Exact dimer ground states of a spin-(3/2, 3/2, ½, ½) chain with two dimers per cell

Each cell n ∈ ℤ has spins aₙ, bₙ, cₙ and dₙ of lengths 3/2, 3/2, ½ and ½ (ħ = 1), in that order. With Tₙ = aₙ + bₙ and Uₙ = cₙ + dₙ,

H = D + λV, D = Σₙ [0.5 Tₙ² + 0.5 Uₙ²], V = Σₙ [cₙ·Tₙ + aₙ·Uₙ + aₙ₊₁·Uₙ − bₙ₊₁·Uₙ].

Singlets on these dimers have energy 0. Bracket the range −λ₋ ≤ λ ≤ λ₊ in which no state is lower.

Bounds are rounded outwards (lower ones down, upper ones up), but values after ≈ are rounded to the nearest. Percentages come from the printed bounds.

If C is a spin, or a sum of spins, outside a dimer of total spin T, and has length at most ℓ, then −r T²/2 ≤ C·T ≤ ℓ T²/2, with r = 1 for ℓ = ½ and ℓ + 1 otherwise, the triplet being the worst case. H ≥ 0 as long as each dimer's term in D pays for its terms in λV.

For λ > 0, the terms of V, grouped by dimer, obey cₙ·Tₙ ≥ −Tₙ²/2 and (aₙ + aₙ₊₁)·Uₙ − bₙ₊₁·Uₙ ≥ −(4 + 3/2) Uₙ²/2, so λ₊ ≥ 2/11. H is also the sum of the translates of

0.5 T₂² + (1/3) U₁² + (1/6) U₂² + λ[c₂·T₂ + a₂·U₂ + a₂·U₁ − b₂·U₁],

which on c₁…d₂ first turns negative at |λ| = 0.6429 for total spin 0, 0.3183 for 1, 0.3046 for 2 and 0.8455 for 3 (and no sooner for any other), so λ₊ ≥ 0.304.

Any state with ⟨λV⟩ < 0 wins once |λ| > ⟨D⟩/|⟨V⟩|. Trial states that gained little or nothing are left out. As a product state that repeats every two cells, couple b₁ + c₁ (spin 2) with a₁ to total spin ½, pointing up, so that ⟨a₁·b₁⟩ = −27/8, ⟨a₁·c₁⟩ = −9/8, ⟨bᶻ₁⟩ = 3/4, ⟨cᶻ₁⟩ = 1/4 and ⟨aᶻ₁⟩ = −1/2; couple d₁ + b₂ (spin 2) with a₂ to total spin ½, pointing up, so that ⟨d₁·a₂⟩ = −9/8, ⟨a₂·b₂⟩ = −27/8, ⟨dᶻ₁⟩ = 1/4, ⟨bᶻ₂⟩ = 3/4 and ⟨aᶻ₂⟩ = −1/2; couple c₂ with d₂ to a singlet, so that ⟨c₂·d₂⟩ = −3/4. Per cell this has ⟨D⟩ = 25/32 and ⟨V⟩ = −61/32, so λ₊ ≤ 25/61 ≈ 0.4098. The best state of a finite run, with singlets elsewhere, gives λ₊ ≤ 0.3420 on a₁…b₂ (total spin 1) and 0.3403 on a₁…d₂ (1). Matrix-product states of bond dimension χ give λ₊ ≤ 1.5032/4.7218 ≤ 0.3184 (χ = 4) and 1.4310/4.5417 ≤ 0.3151 (χ = 8). Sharing each term among its copies in a cluster, equally or optimally, gives these lower bounds on λ₊:

best cluster tried of each length | equal shares | optimized | short of 0.3151 by | time
c₁…d₂ | 0.264 | 0.304 | 3.5% | 0.04 s
b₁…d₂ | 0.264 | 0.304 | 3.5% | 0.07 s
c₁…b₃ | 0.243 | 0.3101 | 1.6% | 0.7 s
c₁…c₃ | 0.249 | 0.3104 | 1.5% | 4 s

So 0.3104 ≤ λ₊ ≤ 0.3151. The lower bound comes from the row c₁…c₃, and the upper from the state with χ = 8, by separate certificates that are not printed.

For λ < 0, the terms of −V, grouped by dimer, obey −cₙ·Tₙ ≥ −(1/2) Tₙ²/2 and bₙ₊₁·Uₙ − (aₙ + aₙ₊₁)·Uₙ ≥ −(5/2 + 3) Uₙ²/2, so λ₋ ≥ 2/11. H is also the sum of the translates of

0.5 T₂² + 0.375 U₁² + 0.125 U₂² + λ[c₂·T₂ + a₂·U₂ + a₂·U₁ − b₂·U₁],

which on c₁…d₂ first turns negative at |λ| = 1.0148 for total spin 0, 0.3456 for 1, 0.3171 for 2 and 0.6065 for 3 (and no sooner for any other), so λ₋ ≥ 0.317.

As a product state that repeats every cell, couple d₁ + a₂ (spin 2) with b₂ to total spin ½, pointing up, so that ⟨d₁·b₂⟩ = −9/8, ⟨a₂·b₂⟩ = −27/8, ⟨dᶻ₁⟩ = 1/4, ⟨aᶻ₂⟩ = 3/4 and ⟨bᶻ₂⟩ = −1/2; point c₁ up. Per cell this has ⟨D⟩ = 5/4 and ⟨V⟩ = 51/16, so λ₋ ≤ 20/51 ≈ 0.3922. Finite runs give λ₋ ≤ 0.3669 on a₁…b₂ (total spin 1) and 0.3650 on a₁…d₂ (1). Matrix-product states give λ₋ ≤ 1.4691/4.4626 ≤ 0.3293 (χ = 4) and 1.4021/4.2991 ≤ 0.3262 (χ = 8). The shares printed above for c₁…d₂ are rounded, so its optimized bound below is higher. Clusters give these lower bounds on λ₋:

best cluster tried of each length | equal shares | optimized | short of 0.3262 by | time
c₁…d₂ | 0.264 | 0.3171 | 2.8% | 0.03 s
c₁…a₃ | 0.315 | 0.3171 | 2.8% | 0.07 s
c₁…b₃ | 0.292 | 0.3215 | 1.4% | 0.8 s
c₁…c₃ | 0.286 | 0.3215 | 1.4% | 3 s

So 0.3215 ≤ λ₋ ≤ 0.3262. The lower bound comes from the row c₁…b₃, and the upper from the state with χ = 8, by separate certificates that are not printed.